Density-matrix conditions for an acyclic C₁₁H₁₃ non-Kekulé triradical in the Hubbard model

The molecule is C₁₁H₁₃, with the SMILES [CH2]C(=C)C=CC(C=C)=C([CH2])[CH2]. Its 11 carbons, numbered in that order, have one π orbital each, and the 10 bonds are 1–2–3, 4–5–6–7–8, 9–10, 2–4, 6–9 and 9–11. The Hamiltonian is H = −t Σ hᵢⱼ + U Σ nᵢ↑nᵢ↓, where hᵢⱼ = Σσ (c†ᵢσ cⱼσ + h.c.) hops along a bond. Here t = 1 and U = 8, so energies are in units of t.

We bound E₀, the lowest energy of this finite lattice model with 11 π electrons and any spin, by minimizing ⟨H⟩ under conditions that every two-electron density matrix obeys. The dual solutions are verified in interval arithmetic.

Bounds are rounded outwards (lower ones down, upper ones up, after a tiny safety margin that can shift even round values). Gaps, gains and their percentages come from the printed numbers.

The Hückel levels are ±2.144, ±1.784, ±1.218, ±0.858 and 0 (three times), so 11 free electrons leave an open shell, with three in the three orbitals at 0. The best determinant found, with Sᶻ = 3/2, gives E₀ ≤ −2.453 and a Lanczos vector of spin 3/2 over 213,444 determinants gives E₀ ≤ −3.186, a correlation energy of 0.733.

Averaged over spin rotations and the four permutations of the atoms that preserve H, the one- and two-electron density matrices have 2023 distinct entries, which fix ⟨H⟩ and are tied by ⟨Σnᵢ⟩ = 11 and ⟨c†c(Σnᵢ − 11)⟩ = 0. Condition D asks for ⟨A†A⟩ ≥ 0 for every combination A of products cc, which gives blocks of 66 singlet and 55 triplet pairs. Alone, it lets all 55 electron pairs take the ground state of two electrons with the one-body terms divided by 10. That energy is at least −0.3942 for a singlet and −0.3928 for a triplet, so E₀ ≥ 55×(−0.3942) = −21.6810. This puts 7.89 electrons in one orbital.

Q does the same for c†c†, and G for c†c less a constant, with 121 charge and 121 spin operators. T1 and T2 ask for ⟨A†A + AA†⟩ ≥ 0 with A made of ccc or of c†cc, in which three-electron terms cancel. Here their terms lie on at most two atoms or on one of the 12 connected triples. Symmetry splits the blocks further.

conditions | largest block | seconds | E₀ ≥ | gap/correlation energy
DQ | 47 | 3.1 | −6.740 | 485%
DG | 83 | 10 | −3.773 | 80%
DQG | 83 | 11 | −3.727 | 74%
DQG + T1 | 92 | 16 | −3.524 | 46%
DQG + T2 terms within a bond | 83 | 12 | −3.671 | 66%
DQG + T2 terms on any two atoms | 231 | 21 | −3.354 | 23%
DQG + T1 + T2 | 285 | 33 | −3.291 | 14%
DQG at Sᶻ = ½, without the spin average | 165 | 150 | −3.715 | 72%

The optima found violate the missing conditions by these lowest eigenvalues, for A with a unit vector of coefficients over distinct products of spin orbitals.

optimum | Q (singlet, triplet) | G (charge, spin) | T1 (spin ½, 3/2) | T2 (spin ½, 3/2)
D | −4.4, −4.4 | −21, −36 | −3.7, −2.0 | −17, −17
DQ | imposed | −1.1, −0.95 | −0.22, −0.11 | −1.0, −1.2
DG | −0.074, −0.015 | imposed | −0.035, −0.036 | −0.091, −0.083
DQG | imposed | imposed | −0.025, −0.035 | −0.086, −0.083
DQG + T1 | imposed | imposed | imposed | −0.12, −0.083

A most violated T2 operator at the DQG optimum has 10%, 86% and 4% of its weight on one, two and three atoms. Of the 0.436 that T1 and T2 gain together, T1 alone brings 47% and T2 within bonds 13%. Taking one block out of DQG lowers its unrounded bound by 0.399 for G's spin block, 0.163 for G's charge block, 0.044 for D's singlets and 0.044 for Q's singlets, and by under 0.001 for D's triplets or Q's triplets. Some of the uncertified optimal moments compare with the symmetry-averaged trial state's as follows.

moment | DQ | DQG | all five | trial state
⟨n₁↑n₁↓⟩ | 0.020 | 0.020 | 0.020 | 0.019
⟨n₂↑n₂↓⟩ | 0.035 | 0.047 | 0.052 | 0.049
⟨n₄↑n₄↓⟩ | 0.027 | 0.036 | 0.037 | 0.035
⟨n₅↑n₅↓⟩ | 0.032 | 0.040 | 0.040 | 0.038
⟨n₆↑n₆↓⟩ | 0.028 | 0.046 | 0.049 | 0.045
⟨h₁₂⟩ | 0.991 | 0.653 | 0.629 | 0.628
⟨h₂₄⟩ | 0.567 | 0.602 | 0.547 | 0.482
⟨h₄₅⟩ | 1.141 | 0.738 | 0.707 | 0.686
⟨h₅₆⟩ | 0.843 | 0.657 | 0.630 | 0.583
⟨h₆₇⟩ | 0.729 | 0.622 | 0.556 | 0.497
⟨S₁·S₂⟩ | −1.209 | −0.443 | −0.404 | −0.409
⟨S₂·S₄⟩ | −0.452 | −0.342 | −0.282 | −0.250
⟨S₄·S₅⟩ | −1.435 | −0.490 | −0.452 | −0.466
⟨S₅·S₆⟩ | −0.893 | −0.385 | −0.363 | −0.352
natural occupation 5 | 1.000 | 1.000 | 1.000 | 1.000
natural occupation 6 | 1.000 | 1.000 | 1.000 | 1.000
natural occupation 7 | 1.000 | 1.000 | 0.998 | 1.000

As U varies, the first three rungs give these lower bounds.

U | best determinant | trial spin | E₀ ≤ | DQ | DG | DQG | last gap/correlation energy
−4 | −25.480 | 1/2 | −26.742 | −220.001 | −28.090 | −27.978 | 98%
1 | −9.668 | 3/2 | −9.821 | −10.456 | −9.909 | −9.890 | 45%
2 | −7.514 | 3/2 | −8.033 | −9.520 | −8.286 | −8.239 | 40%
4 | −4.628 | 3/2 | −5.542 | −8.266 | −6.046 | −5.980 | 48%
8 | −2.453 | 3/2 | −3.186 | −6.740 | −3.773 | −3.727 | 74%
16 | −1.244 | 3/2 | −1.662 | −5.078 | −2.102 | −2.087 | 102%